A spin-5 Bose gas with collision energies 5, 3, 3, 0, 3, 4: bounds for all particle numbers

N bosons of spin f = 5 share one spatial mode, so each has 11 states. With n_F the number of pairs of total spin F = 0, 2, 4, 6, 8, 10,
H = 5 n₀ + 3 n₂ + 3 n₄ + 3 n₈ + 4 n₁₀.
Bound the ground-state energy E_N for every N, and the energy per pair e = lim 2E_N/N².

Bounds are rounded outwards (lower ones down, upper ones up), and the certificate's constant and x_F terms down. Gaps and percentages come from the printed numbers, and pair fractions are rounded to sum to 1.

The energy per pair is linear in the fractions x_F of pairs with each F, and any condensate bounds it from above. In one Zeeman state the x_F are squared Clebsch–Gordan coefficients, and the energies are about 4 for |5⟩, 3.526 for |4⟩, 2.430 for |3⟩, 2.832 for |2⟩, 2.901 for |1⟩ and 3.098 for |0⟩. The lowest has x = (0, 0, 0, 28/85, 24/95, 135/323). Among all superpositions of two Zeeman states, the following have the two lowest interior minima. The state √p |4⟩ + √(1 − p) |−3⟩ has at most (67/19) p² + (3924/1615) (1 − p)² + 3.2931 p(1 − p), which is at most 2.200 at p = 0.294. The state √p |5⟩ + √(1 − p) |−1⟩ has at most 4 p² + 2.9009 (1 − p)² + (8570/3553) p(1 − p), which is at most 2.261 at p = 0.378. Varying all 11 amplitudes gives e ≤ 2.175, with x ≈ (<10⁻⁴, 0.1020, 0.0784, 0.3592, 0.2081, 0.2523).

For k = 1, …, 10, the rank-k multipole's square, N + 2 Σ R_k(F) n_F with the 6j symbol R_k(F) = 11{5 5 F; 5 5 k}, isn't negative. So G_k = Σ R_k(F) x_F ≥ −1/(N − 1), which tends to 0. Minimizing over the x_F under such conditions bounds e from below. Start from e ≥ 0 at x₆ = 1, and each time impose the violated one that gains most. Only the closest runners-up are named, and bounds come from the unrounded minima.
1. G₅ = (−156 x₀ + 22 x₂ + 40 x₄ − 59 x₆ + 66 x₈ + 9 x₁₀)/156 is −0.378 there. Imposing G₅ ≥ 0 gives e ≥ 1.416, at x₆ = 66/125 and x₈ = 59/125. In its place, G₁ (which was −0.30) would give 1.058, G₂ (which was −0.38) would give 1.049 and G₆ (which was −0.096) would give 0.437.
2. G₂ = (390 x₀ + 277 x₂ + 60 x₄ − 149 x₆ − 174 x₈ + 225 x₁₀)/390 is −0.412 there. Imposing G₂ ≥ 0 gives e ≥ 1.800, at x₂ = 4/11, x₆ = 2/5 and x₈ = 13/55. In its place, G₁ (which was −0.064) would give 1.591.
3. G₁ = (−30 x₀ − 27 x₂ − 20 x₄ − 9 x₆ + 6 x₈ + 25 x₁₀)/30 is −0.4 there. Imposing G₁ ≥ 0 gives e ≥ 2.145, at x₂ ≈ 0.15385, x₆ ≈ 0.36471, x₈ ≈ 0.24210 and x₁₀ ≈ 0.23934. In its place, G₆ (which was −0.095) would give 1.837.
4. G₆ = (13260 x₀ − 5066 x₂ + 2040 x₄ − 1271 x₆ + 4614 x₈ + 225 x₁₀)/13260 is −0.00543 there. Imposing G₆ ≥ 0 gives e ≥ 2.152, at x₂ ≈ 0.140, x₄ ≈ 0.021, x₆ ≈ 0.364, x₈ ≈ 0.232 and x₁₀ ≈ 0.243.
All 10 now hold. As Σ x_F = 1,
5 x₀ + 3 x₂ + 3 x₄ + 3 x₈ + 4 x₁₀ ≥ 2.1514 + 2.85 G₅ + 2.04 G₂ + 0.583 G₁ + 1.25 G₆ + 2.9916 x₀,
so for every N, 2.1514 N(N − 1) − 6.723 N ≤ 2E_N ≤ 2.175 N(N − 1). This certificate is rounded. The unrounded one, which isn't printed, proves the stronger 2.152.

Unrounded, the best condensate has, for k ≤ 8, G₁ ≈ 0, G₂ ≈ 1.4×10⁻⁵, G₃ ≈ 0.13, G₄ ≈ 0.11, G₅ ≈ 0.0012, G₆ ≈ 0.015, G₇ ≈ 0.19, G₈ ≈ 0.10. With its energy rounded up to 2.175, the excess of 0.0236 over 2.1514 comes from the certificate's terms (multiplier times value in the unrounded state), led by 1.25·0.0153 for G₆ (81%) and 2.85·0.00122 for G₅ (15%). The other 4% is rounding and smaller terms.

Any q of the bosons have at least the q-particle ground energy, so that energy per pair also bounds e. It can be taken for the plain H, or after subtracting the best multiples of the G_k.
q | levels | e ≥, plain | e ≥, with G_k | gap | time
2 | 6 | 0.000 | 2.152 | 3.9% | 2 ms
3 | 18 | 0.848 | 2.152 | 3.9% | 0.1 s
4 | 55 | 1.251 | 2.152 | 3.9% | 0.2 s
6 | 338 | 1.574 | 2.152 | 3.9% | 0.5 s
Gaps are shares of 91/33 − 2.175, the gain over the mean pair energy. So 2.152 ≤ e ≤ 2.175, with the lower bound from the unrounded certificate. With the energy capped at that upper bound, the linear program proves that the optimal condensate has x₀ ≤ 0.006 and a spin per boson, √(30 G₁), of at most 1.02.

At finite N, the bounds on E_N are:
N | ≥ (same certificate) | ≥ (linear program at this N) | ≤ (diagonalization) | ≤ (condensate)
5 | 4.7 | 6.8 | 15.3 | 21.8
6 | 12.1 | 14.6 | 23.7 | 32.7
8 | 33.3 | 36.7 | 49.5 | 60.9
9 | 47.1 | 50.9 | 65.0 | 78.3
12 | 101.6 | 106.5 | 125.4 | 143.6